The lowest δ level of LiH³⁺ at R = 2.4, by local energies

In atomic units and in the 3D continuum, one electron has h = −∇²/2 − 3/r₁ − 1/r₂, with the two centres fixed 2.4 apart. Bound its lowest energy E with angular momentum 2 about the axis.

Final and intermediate bounds are rounded outwards (lower ones down, upper ones up), with their coefficients and those of P rounded in the safe direction. Gaps come from the printed bounds.

1. The united atom. Giving the centres 3/4 and 1/4 of the kinetic energy makes h an average of two atoms of charge 4, whose lowest level here has n = 3: E ≥ −4²/18 = −8/9 ≥ −0.88889.

2. Separation. Put ξ = (r₁ + r₂)/2.4, η = (r₂ − r₁)/2.4, x = (1 − η)/2 and ψ = ρ²e^(2iφ)·(ξ + c)^σ·e^(βη − pξ)P(x), with σ = 9.6/(2p) − 3. Then hψ/ψ + 2p²/2.4² = (GP/P − f)/(2r₁r₂), where y = 1/(ξ + c),
f = σ[2pc + σ + 5 − 2(p(c² − 1) + c(σ + 2))y + (σ − 1)(c² − 1)y²] and GP = x(1 − x)(4(p² − β²)P + 4βP′ − P″) + (1 − 2x)((6β − 4.8)P − 3P′).
By Barta's inequality, P > 0 and GP ≥ P·max f prove that h, at angular momentum 2, is at least −2p²/R², with R the distance between the centres. P comes from the power series, and a polynomial is nonnegative on [0, 1] if its coefficients' running sums are. Here ρ and φ are cylindrical coordinates.
At p = 1.512, σ = 9.6/3.024 − 3 ≈ 0.17460, and c = 0.56 gives f ≤ 1.1992 − 0.0628y + 0.0990y² ≤ 1.1997 for 0 < y ≤ 1/1.56.
With β = 0.8, P = 1 − 0.4x + 0.42x² has GP − 1.1997P = 0.0003 + 0.024456x + 0.1257196x² + 2.71135232x³ − 2.76552192x⁴, with running sums 0.0003, 0.024756, 0.1504756, 2.86182792, 0.096306.
So E ≥ −2·1.512²/2.4² = −0.7938.
At p = 1.5045, σ = 9.6/3.009 − 3 ≈ 0.19043, and c = 0.5563 gives f ≤ 1.30717 − 0.06841y + 0.10646y² ≤ 1.30717 for 0 < y ≤ 1/1.5563.
With β = 0.8, P = 1 − 0.436x + 0.381x² − 0.044x³ + 0.06x⁴ has GP − 1.30717P = 0.00083 + 0.00480712x + 0.004067914x² + 0.006379657x³ + 0.511985375x⁴ − 0.092615576x⁵ − 0.38964486x⁶, with running sums 0.00083, 0.00563712, 0.009705034, 0.016084691, 0.528070066, 0.43545449, 0.04580963.
So E ≥ −2·1.5045²/2.4² ≥ −0.78595.

3. A trial state. Take ρ²e^(2iφ)·e^(−1.44ξ)Y with Y = 1 + 0.8η + 0.5η² + 0.2η³. The volume element is (ξ² − η²)dξ dη. So for charges Z₁ and Z₂ and a decay rate w in ξ, ⟨h⟩ = 2⟨w²(ξ² − 1) + (1 − η²)Y′²/Y² − R(Z₁ + Z₂)ξ − R(Z₁ − Z₂)η⟩/(R²⟨ξ² − η²⟩), with separate averages over ξ and η. The prefactor is harmonic, so it only changes the weights. The weight (ξ² − 1)²e^(−2.88ξ) on ξ > 1 gives ⟨ξ⟩ ≈ 2.29667 and ⟨ξ²⟩ ≈ 5.78473. Also
Y² = 1 + 1.6η + 1.64η² + 1.2η³ + 0.57η⁴ + 0.2η⁵ + 0.04η⁶ and (1 − η²)Y′² = 0.64 + 1.6η + 1.32η² − 0.4η³ − 1.6η⁴ − 1.2η⁵ − 0.36η⁶.
The weight (1 − η²)²Y² has mean 58318/86625 on |η| < 1, and gives ⟨η⟩ = 6700/29159, ⟨η²⟩ ≈ 0.185184 and ⟨(1 − η²)Y′²/Y²⟩ = 17200/29159. So
⟨h⟩ ≈ 2(1.44²·4.78473 + 0.589869 − 9.6·2.29667 − 4.8·0.229775)/(2.4²(5.78473 − 0.185184)), and ⟨h⟩ ≤ −0.78376.

Result: −0.78595 ≤ E ≤ −0.78376. Relative to the trial state's total binding, 0.78376, the gaps are 13.4% (united atom), 1.3% (P of degree 2) and 0.28% (P of degree 4). Numerical separation gives −0.78391 (uncertified), 0.00204 above the lower bound and 0.00015 below the upper. At p = 1.5045, the best functions of ξ and η would have max f ≈ 1.297193 and min GP/P ≈ 1.329895 (uncertified), where the proof has 1.30717 for both.
With the centres' own energy 3/2.4, the total lies between 0.46405 and 0.46624, at least 0.96405 above the separated limit −1/2.

Second case. One electron has h = −∇²/2 − 3/r₁ − 1/r₂, with the two centres fixed 6 apart.

1. The united atom. As in the last case.

2. Separation. Put ξ = (r₁ + r₂)/6, η = (r₂ − r₁)/6, x = (1 − η)/2 and ψ = ρ²e^(2iφ)·(ξ + c)^σ·e^(βη − pξ)P(x), with σ = 24/(2p) − 3. Then hψ/ψ + 2p²/6² = (GP/P − f)/(2r₁r₂), where y = 1/(ξ + c),
f = σ[2pc + σ + 5 − 2(p(c² − 1) + c(σ + 2))y + (σ − 1)(c² − 1)y²] and GP = x(1 − x)(4(p² − β²)P + 4βP′ − P″) + (1 − 2x)((6β − 12)P − 3P′).
At p = 3.62, σ = 24/7.24 − 3 ≈ 0.31492, and c = 0.74 gives f ≤ 3.361 − 0.047y + 0.098y² ≤ 3.367 for 0 < y ≤ 1/1.74.
With β = 2.2, P = 1 − 0.8x + 2.5x² has GP − 3.367P = 0.233 + 0.5512x + 23.03882x² + 59.09008x³ − 82.644x⁴, with running sums 0.233, 0.7842, 23.82302, 82.9131, 0.2691.
So E ≥ −2·3.62²/6² ≥ −0.72803.
At p = 3.46, σ = 24/6.92 − 3 ≈ 0.46821, and c = 0.715 gives f ≤ 4.877 − 0.068y + 0.122y² ≤ 4.879 for 0 < y ≤ 1/1.715.
With β = 2.4, P = 1 − 0.83x + 1.14x² + 0.1x³ + 1.11x⁴ has GP − 4.879P = 0.011 + 0.03597x + 0.005028x² − 0.020492x³ + 50.632054x⁴ − 22.857136x⁵ − 27.579504x⁶, with running sums 0.011, 0.04697, 0.051998, 0.031506, 50.66356, 27.806424, 0.22692.
So E ≥ −2·3.46²/6² ≥ −0.66509.
At p = 3.44, σ = 24/6.88 − 3 ≈ 0.48837, and c = 0.712 gives f ≤ 5.0727 − 0.0738y + 0.1232y² ≤ 5.0727 for 0 < y ≤ 1/1.712.
With β = 2.4, P = 1 − 0.891x + 0.997x² − 0.179x³ + 0.54x⁴ + 0.462x⁵ has GP − 5.0727P = 0.0003 + 0.0001757x + 0.0104077x² + 0.0070405x³ + 0.0069276x⁴ + 38.1808862x⁵ − 26.2885632x⁶ − 11.2240128x⁷, with running sums 0.0003, 0.0004757, 0.0108834, 0.0179239, 0.0248515, 38.2057377, 11.9171745, 0.6931617.
So E ≥ −2·3.44²/6² = −3698/5625 ≥ −0.65743.
At p = 3.434, σ = 24/6.868 − 3 ≈ 0.49447, and c = 0.71 gives f ≤ 5.1280 − 0.0673y + 0.1240y² ≤ 5.1311 for 0 < y ≤ 1/1.71.
With β = 2.4, P = 1 − 0.911x + 0.95x² − 0.27x³ + 0.358x⁴ + 0.151x⁵ + 0.293x⁶ has GP − 5.1311P = 0.0019 + 0.0058561x + 0.002525736x² − 0.005744936x³ + 0.00656892x⁴ + 0.009282172x⁵ + 22.446996932x⁶ − 14.856821792x⁷ − 7.069921232x⁸, with running sums 0.0019, 0.0077561, 0.010281836, 0.0045369, 0.01110582, 0.020387992, 22.467384924, 7.610563132, 0.5406419.
So E ≥ −2·3.434²/6² ≥ −0.65514.

3. A trial state. Take ρ²e^(2iφ)·e^(−3.2ξ)Y with Y = 1 + 2.3η + 3η² + 4η³ + 3η⁴. The weight (ξ² − 1)²e^(−6.4ξ) on ξ > 1 gives ⟨ξ⟩ = 77363/50528 and ⟨ξ²⟩ ≈ 2.43540. Also
Y² = 1 + 4.6η + 11.29η² + 21.8η³ + 33.4η⁴ + 37.8η⁵ + 34η⁶ + 24η⁷ + 9η⁸ and (1 − η²)Y′² = 5.29 + 27.6η + 85.91η² + 171.6η³ + 196.8η⁴ + 88.8η⁵ − 144η⁶ − 288η⁷ − 144η⁸.
The weight (1 − η²)²Y² has mean about 2.690218 on |η| < 1, and gives ⟨η⟩ ≈ 0.553738, ⟨η²⟩ ≈ 0.369264 and ⟨(1 − η²)Y′²/Y²⟩ ≈ 4.38905. So
⟨h⟩ ≈ 2(3.2²·1.4354 + 4.38905 − 24·1.53109 − 12·0.553738)/(6²(2.43540 − 0.369264)), and ⟨h⟩ ≤ −0.65348.

Result: −0.65514 ≤ E ≤ −0.65348. Relative to the trial state's total binding, 0.65348, the gaps are 36.0% (united atom), 11.4% (P of degree 2), 1.8% (P of degree 4), 0.60% (P of degree 5) and 0.25% (P of degree 6). Numerical separation gives −0.65382 (uncertified). At p = 3.434, the best functions of ξ and η would have max f ≈ 5.12334 and min GP/P ≈ 5.17161 (uncertified), where the proof has 5.1311 for both.
With the centres' own energy 3/6, the total lies between −0.15514 and −0.15348, at least 0.34486 above the separated limit −1/2.